Beyond T2 with three-electron density matrices: thionyl chloride (SOCl₂) with S–O at 2.5 Å, (6e, 6o)

The model geometry is Cs, with these bond lengths in Å: each S–Cl 2.12; S–O 1.45. Angles: Cl1–S–Cl2 97°, Cl1–S–O 108°. From there S–O is set to 2.5 Å, the pieces moving rigidly. H is the Coulomb Hamiltonian of 6 electrons in the 6 natural orbitals of a ¹A′ CASSCF/cc-pVDZ solution, with 26 inner orbitals (16 a′, 10 a″) kept full. This finite model is defined by its integrals in double precision, and its lower bounds say nothing about the continuum.

Orbitals (Cs labels; main atomic weights; outer means beyond the valence shells):
1 (a′): σ*(S–O); S 3p 64%, O 2s 17%
2 (a″), 3 (a′), 4 (a′): O 2p
5 (a″), 6 (a′): outer O p

The determinant Φ with occupations |222000⟩ lies at −1391.1750 hartree. E is H's lowest singlet eigenvalue, in millihartree (mEh) from there, and −E will be called the correlation energy. How much of the gap that the two-electron conditions leave do the four three-electron conditions close, and which of them matter?

Energy bounds are rounded outwards (lower ones down, upper ones up). The gaps and percentages that follow come from the printed numbers.

⟨H⟩ is linear in the one- and two-electron density matrices (the moments), so its minimum under conditions that every state obeys is a lower bound, here certified in interval arithmetic. The minimizing moments are called the optimum. With annihilators a, occupations n = a†a and their total N, ⟨B†B⟩ ≥ 0 for any linear combination B of monomials aa (D), a†a† (Q) or a†a (G). For aaa (T1) or a†aa (T2), the three-electron terms cancel in ⟨B†B + BB†⟩ ≥ 0. The moments are spin-invariant, and obey the sum rules ⟨X(N − 6)⟩ = ⟨XS_z⟩ = 0 for X = 1 or a†a.

Full CI (95 ¹A′ functions) gives a state Ψ with the leading weights |222000⟩ 0.879, |220200⟩ 0.052, |202200⟩ 0.050, |211011⟩ 0.0048, |022200⟩ 0.0039, |202020⟩ 0.0026. Ψ proves E ≤ −67.1395 and is numerically exact, so a lower bound's gap to that is its own slack. With two-electron moments alone:
conditions | E ≥ | gap | gap over −E | seconds
DQG | −70.03 | 2.8905 | 4.3% | 0.2
DQG+T1 | −69.21 | 2.0705 | 3.1% | 0.3
DQG+T1+T2 | −67.367 | 0.2275 | 0.34% | 1.2

T1 and T2 each ask only that a sum of two squares be positive. With three-electron moments as further unknowns, each square can be held positive alone: ⟨B†B⟩ ≥ 0 for B of type aaa (D3) and a†a†a† (Q3), which add up to T1, and a†aa (E3) and a†a†a (F3), which add up to T2. The sum rules, now also with X = a†a†aa, tie the 20 electron triples to the 15 pairs. The unknowns grow from 204 to 1,579, and the new conditions are matrices of these sizes, by spatial symmetry.
operators | a′ | a″
D3, Q3, spin 1/2 | 36 | 34
D3, Q3, spin 3/2 | 8 | 12
E3, F3, spin 1/2 | 112 | 104
E3, F3, spin 3/2 | 44 | 46

Each line below adds some of them to DQG+T1+T2. An eigenvalue is the least value of a condition's mean square over B with coefficients of norm 1, and the last column has those below −10⁻⁵ of the conditions left out, at the optimum found. That optimum is uncertified. Its three-electron moments do not enter ⟨H⟩ and need not be unique, so one violated inequality can sometimes be mended at no cost, even where the whole condition cannot.
added | E ≥ | gap over −E | share of the DQG+T1+T2 gap closed | seconds | eigenvalues
D3 and Q3 | −67.365 | 0.34% | 0.9% | 6.8 | E3 −0.0021, F3 −0.0017
E3 | −67.1560 | 0.025% | 93% | 8.9 | Q3 −0.00012, F3 −0.00022
F3 | −67.1727 | 0.049% | 85% | 9.0 | D3 −0.00007, Q3 −0.00001, E3 −0.00008
E3 and F3 | −67.1410 | 0.0022% | 99.3% | 11 | –
all four | −67.1409 | 0.0021% | 99.4% | 12 | –

With D3 and Q3, the optimum violates E3, for example on orbitals 2, 3 [O 2p] and 5, 6 [outer O p]. Take B₁ = a†₆↓a₅↓a₃↑, B₂ = a†₃↓a₃↑a₂↓ and B₃ = a†₃↓a₆↑a₅↓.
rounded mean of | Ψ | optimum
B₁†B₁ = n₃↑n₅↓(1−n₆↓) = n₃↑n₅↓ − n₃↑n₅↓n₆↓ | 0.00380 | 0.00373
B₂†B₂ = n₂↓n₃↑(1−n₃↓) | 0.00257 | 0.00255
B₃†B₃ = (1−n₃↓)n₅↓n₆↑ | 0.00013 | 0.00019
B₁†B₂ = −n₃↑a†₃↓a†₅↓a₆↓a₂↓ | 0.00301 | 0.00292
B₁†B₃ = n₅↓a†₃↑a†₃↓a₆↓a₆↑ | −0.00046 | −0.00018
B₂†B₃ = (1−n₃↓)a†₂↓a†₃↑a₆↑a₅↓ | −0.00037 | −0.00073
For B = B₁ − 2B₂ − 2B₃, the last column gives ⟨B†B⟩ = 0.00373 + 4×0.00255 + 4×0.00019 − 4×0.00292 + 4×0.00018 − 8×0.00073 = −0.00211, against 0.00144 in Ψ. T2 lets this pass, because the optimum's ⟨BB†⟩ is about 3.7, which makes up for it. Imposing this 3×3 block alone gains next to nothing.

With E3, the optimum violates F3, for example on orbitals 1 [σ*(S–O)], 3 [O 2p] and 6 [outer O p]. Take B₁ = a†₁↑a†₆↑a₆↓ and B₂ = a†₁↑a†₃↑a₃↓.
rounded mean of | Ψ | optimum
B₁†B₁ = (1−n₁↑)(1−n₆↑)n₆↓ = n₆↓ − n₁↑n₆↓ − n₆↑n₆↓ + n₁↑n₆↑n₆↓ | 0.000685 | 0.000684
B₂†B₂ = (1−n₁↑)(1−n₃↑)n₃↓ | 0.000499 | 0.000470
B₁†B₂ = (1−n₁↑)a†₃↑a†₆↓a₆↑a₃↓ | −0.000581 | −0.000582
In the last column the cross term's size exceeds the Cauchy–Schwarz limit √(0.000684×0.000470) = 0.000567. For B = 3B₁ + 4B₂, ⟨B†B⟩ = 9×0.000684 + 16×0.000470 − 24×0.000582 = −0.000292, against 0.000205 in Ψ. T2 lets this pass, because the optimum's ⟨BB†⟩ is about 0.0068, which makes up for it. Imposing this 2×2 block alone gives E ≥ −67.1548, closing 7.3% of the gap of that rung.

The optima can be compared with Ψ. In this selection, n with no arrow counts both spins, and S is an orbital's spin.
rounded mean of | Ψ | all four | DQG+T1+T2 | DQG
n₁ | 1.987 | 1.987 | 1.987 | 1.985
n₂ | 1.886 | 1.886 | 1.884 | 1.871
n₃ | 1.882 | 1.882 | 1.881 | 1.866
n₄ | 0.218 | 0.218 | 0.221 | 0.250
n₅, n₆ | 0.013 | 0.013 | 0.013 | 0.014
a†₄↑a†₄↓a₃↓a₃↑ | −0.215 | −0.215 | −0.216 | −0.224
a†₄↑a†₄↓a₂↓a₂↑ | −0.211 | −0.211 | −0.212 | −0.219
a†₄↑a†₄↓a₁↓a₁↑ | −0.059 | −0.059 | −0.059 | −0.058
S₂·S₅ | −0.005 | −0.005 | −0.005 | −0.005
S₃·S₆ | −0.005 | −0.005 | −0.005 | −0.005

So −67.1409 ≤ E ≤ −67.1395. The three-electron conditions divide the gap by about 0.2275/0.0014 = 163, for 10 times the run time.